Two qubits, and one mode with transverse coupling

With Pauli matrices X, Y, Z and an untruncated oscillator a, in units of a's quantum,
H = 1.5Z₁ + 3Z₂ + a†a + 0.5(X₁ + X₂)(a + a†).
Bound the ground energy E from below, by sums of squares and by constraints on the ground state's moments.

Bounds are rounded outwards (lower ones down, upper ones up). Gaps and percentages come from the printed numbers.

H is real and commutes with Z₁Z₂(−1)^(a†a). A Ritz state with up to 8 quanta gives E ≤ −4.61089917, which is S ≈ 0.111 below the uncoupled level at −4.500. Dropping the square A†A with A = 0.5(X₁ + X₂) + a leaves −0.5 + 1.5Z₁ + 3Z₂ − 0.5X₁X₂, so E ≥ −5.0277, a gap of 3.8 S.

Any other squares A†A may be dropped too, if what remains acts on the qubits alone. Letting A combine a, a† and qubit operators of the same symmetry gives −4.6135, closing 99% of that gap. Further terms in A, the best pair first, with the runners-up in brackets:
X₁X₂a and X₁X₂a†: −4.610936, 99.99% closed (in their place, the pair with Z₁a would reach about −4.611054 and that with Z₁Z₂a −4.611100).

Pruned and rounded, such a certificate is H = R + Σ Qᵢⱼvᵢ†vⱼ, with Q positive semidefinite and given by its lower triangle:
v = (X₁, iY₁, X₂, iY₂, a, a†),
Q = [0.579; −0.537, 0.516; 0.383, −0.361, 0.873; −0.37, 0.358, −0.856, 0.845; 0.318, −0.187, 0.287, −0.217, 0.911; 0.182, −0.187, 0.213, −0.217, 0, 0.089].
Expanding reproduces H's terms with oscillators, here up to adjoints:
X₁a: 0.318 + 0.182 = 0.5
X₂a: 0.287 + 0.213 = 0.5
a†a: 0.911 + 0.089 = 1
iY₁a: 0.187 − 0.187 = 0
iY₂a: 0.217 − 0.217 = 0
What remains is R = −2.902 + 0.426Z₁ + 1.288Z₂ − 0.766X₁X₂ − 0.716Y₁Y₂, whose lowest eigenvalue gives E ≥ −4.617. This short version closes 99% of the first gap.

Allowing every A that is linear in the oscillator is the same as minimizing ⟨H⟩ over moments of degree 2 with all ⟨A†A⟩ ≥ 0, and gives −4.61089920. An eigenstate also has ⟨[H, O]⟩ = 0.
A ground state has ⟨O†[H, O]⟩ ≥ 0 as well, since O cannot lower its energy. One case limits the fourth moment:
O = a²: ⟨X₁a†²a + X₂a†²a + 2a†²a²⟩ ≤ 0.

In the table O runs over the products whose commutator fits the degree, and ⟨Oᵢ†[H, Oⱼ]⟩ is a positive matrix. A row keeps the bound from a subset of its constraints if that came out higher.
constraints | moments | lower bound | gap/S | time
degree 2: squares | 27 | −4.61089920 | 2.7e-7 | 10 ms
and [H, O] | 27 | −4.61089918 | 9.0e-8 | 10 ms
and O†[H, O] | 27 | −4.61089918 | 9.0e-8 | 30 ms
degree 4: squares alone | 65 | −4.61089920 | 2.7e-7 | 20 ms
and O†[H, O] for O = a² | 65 | −4.61089920 | 2.7e-7 | 30 ms
and [H, O] | 65 | −4.61089918* | 9.0e-8 | 40 ms
and O†[H, O] | 65 | −4.61089918* | 9.0e-8 | 70 ms
*Proved, but the solver was too inaccurate to tell whether these constraints give more.
Squares of degree 4 alone gain nothing, as their quartic terms cannot cancel. The solver's residuals are bounded with the ground state's ‖aᵏψ‖ ≤ 1, which follows from taking those powers for O. Maximizing ⟨H⟩ under the last row's constraints gives E ≤ −4.6108991 with no trial state.

With ⟨H⟩ held below the Ritz bound, the sixth row encloses these moments of the equal mixture of ground states:
moment | first row's optimum (uncertified) | proved
⟨Z₁⟩ | −0.961 | [−0.9606, −0.9605]
⟨Z₂⟩ | −0.986 | [−0.9863, −0.9862]
⟨X₁a⟩ | −0.158 | [−0.1579, −0.1578]
⟨X₂a⟩ | −0.095 | [−0.0950, −0.0949]
⟨a²⟩ | 0.126 | [0.1264, 0.1265]
⟨a†a⟩ | 0.041 | [0.0413, 0.0414]